Bose–Hubbard model on the kagome lattice at filling 1

Each site of the infinite kagome lattice (corner-sharing triangles) holds any number of bosons, n = b†b. A site has 4 neighbours.
H = −Σ_⟨ij⟩ K_ij + Σ u_i, with K_ij = b_i†b_j + h.c. and u = (5/2)n(n − 1).
Bound e, the lowest energy per site at mean density ⟨n⟩ = 1.

Bounds and percentage ranges are rounded outwards (lower ends down, upper ends up). Gaps and other percentages come from the printed numbers.

Anderson's bound writes H as a sum of overlapping cluster Hamiltonians h, each at least its lowest level. Single bonds need no chemical potential here. Each h conserves N = Σ n, so small N can be diagonalized (levels at or near the minimum are rounded down, to certified floors). For the tail of large N, h is bounded by a sum of one-site floors, since ±K_ij ≤ n_i + n_j.
A bond has h = −K₁₂ + ¼(u₁ + u₂). On |1, 1⟩, |2, 0⟩ (symmetrized) it is [0, −2; −2, 5/4]. For N = 0…4 the lowest levels are 0, −1, −1.4704, −1.339, −0.606. For whole n the floor is 0.625n² − 1.625n ≥ n − 2.75 on each end, so h ≥ N − 5.5, which is at least −0.5 from N = 5 on. So e ≥ 2 × (−1.4704) ≥ −2.941.

For the star of bonds around a site, let h be 0.59u + 0.03n at the centre, plus the mean of 0.41u + 0.67n − 2K over its 4 neighbours. For N = 0…10 the lowest levels are 0, −0.904, −1.367, −1.645, −1.781, −1.7833, −1.655, −1.396, −1.009, −0.495, 0.144. For whole n the floor is 1.475n² − 3.445n ≥ 0.7n − 2.67 on the centre and 0.25625n² − 0.58875n ≥ 0.7n − 1.56 on each of 4 tips, so h ≥ 0.7N − 8.91, which is at least −1.21 from N = 11 on. The stars add up to H with u replaced by u + 0.7n, so e ≥ −0.7 − 1.7833 ≥ −2.484.

Trial states bound e from above. The best Gutzwiller product of one-site states that was found has probabilities P(0), P(1), … ≈ 0.245, 0.535, 0.197, 0.022, 0.001, <0.001, … with |⟨b⟩| = 0.95. From its unrounded amplitudes, on-site energy 1.3482 and hopping −3.5735 give e ≤ −2.225. Products of clusters of 2 sites, holding 1/4 of the bonds, give −2.240. Those of 3 sites, holding 1/2 of the bonds, give −2.262.

In the table, a cluster's bonds first have equal weights within a class, each with its share of its ends. Then each u, n and bond gets its own weight. The chemical potential is optimized for every entry. Sectors up to the listed N are certified one by one, on symmetric states, which hold the lowest level by Perron–Frobenius. A double star is a bond and every bond that touches it. A star's rim is the bonds among its tips. 'With all neighbours' adds every adjacent site, and all bonds among them. Gaps from the reweighted bounds to −2.262 are relative to T = 3.58, the size of the hopping energy in the cluster product.
clusters | sites | N ≤ | states in the largest sector | e ≥ (equal) | e ≥ (reweighted) | gap | seconds
bonds | 2 | 24 | 13 | −2.941 | −2.941 | 19% | 0.04
triangles | 3 | 8 | 10 | −2.675 | −2.675 | 12% | 0.02
stars | 5 | 13 | 194 | −2.491 | −2.484 | 6.2% | 0.1
stars with their rims | 5 | 13 | 386 | −2.513 | −2.484 | 6.2% | 0.3
double stars | 7 | 17 | 16597 | −2.438 | −2.425 | 4.6% | 4
bonds with all neighbours | 7 | 17 | 16597 | −2.461 | −2.425 | 4.6% | 3

Once averaged over the lattice's symmetries, a state has the same ⟨n⟩, ⟨u⟩ and ⟨K⟩ throughout each class, and reweighting exploits that. The optimum of the equally weighted double stars has these uncertified averages:
part | averages | its best share of the class's u or K
α: 2 sites of degree 4 | ⟨n⟩ = 1.00, ⟨u⟩ = 1.25 | 0.69
β: 1 site of degree 2 | ⟨n⟩ = 1.00, ⟨u⟩ = 1.19 | 0.11
γ: 4 sites of degree 1 | ⟨n⟩ = 1.00, ⟨u⟩ = 1.11 | 0.20
1 bond α–α | ⟨K⟩ = 1.78 | 0.27
2 bonds α–β | ⟨K⟩ = 1.82 | 0.24
4 bonds α–γ | ⟨K⟩ = 1.83 | 0.49
After reweighting, ⟨u⟩ = 1.22 on sites and ⟨K⟩ = 1.82 on bonds. Leaving the weights of n, of u or of the bonds unoptimized gives −2.426, −2.436 or −2.433. With all weights free, also making equivalent sites agree on every P(n) up to n = 4 adds nothing visible. At the reweighted optimum (−2.425) the 7-site cluster has N = 7, and P(n) ≈ 0.226, 0.564, 0.193, 0.016, 0.001, <0.001, … on a site of degree 4, against 0.240, 0.543, 0.196, 0.020, 0.001, <0.001, … in the cluster product. Thus −2.425 ≤ e ≤ −2.262, and the Gutzwiller bound is too high by 1.0% to 5.6% of T.

With the hopping scaled by s, using reweighted stars:
s | e ≥ | Gutzwiller e ≤ | its largest |⟨b⟩|
1/4 | −0.161 | −0.016 | 0.47
1/2 | −0.764 | −0.563 | 0.85
3/4 | −1.587 | −1.354 | 0.92
5/4 | −3.414 | −3.134 | 0.96
3/2 | −4.363 | −4.065 | 0.97
2 | −6.292 | −5.968 | 0.98
As e is concave in s, the true hopping energy at s = 1 is at least (−6.292 + 2.262)/1 = −4.03 and at most (−2.262 + 0.764)/0.5 = −2.996.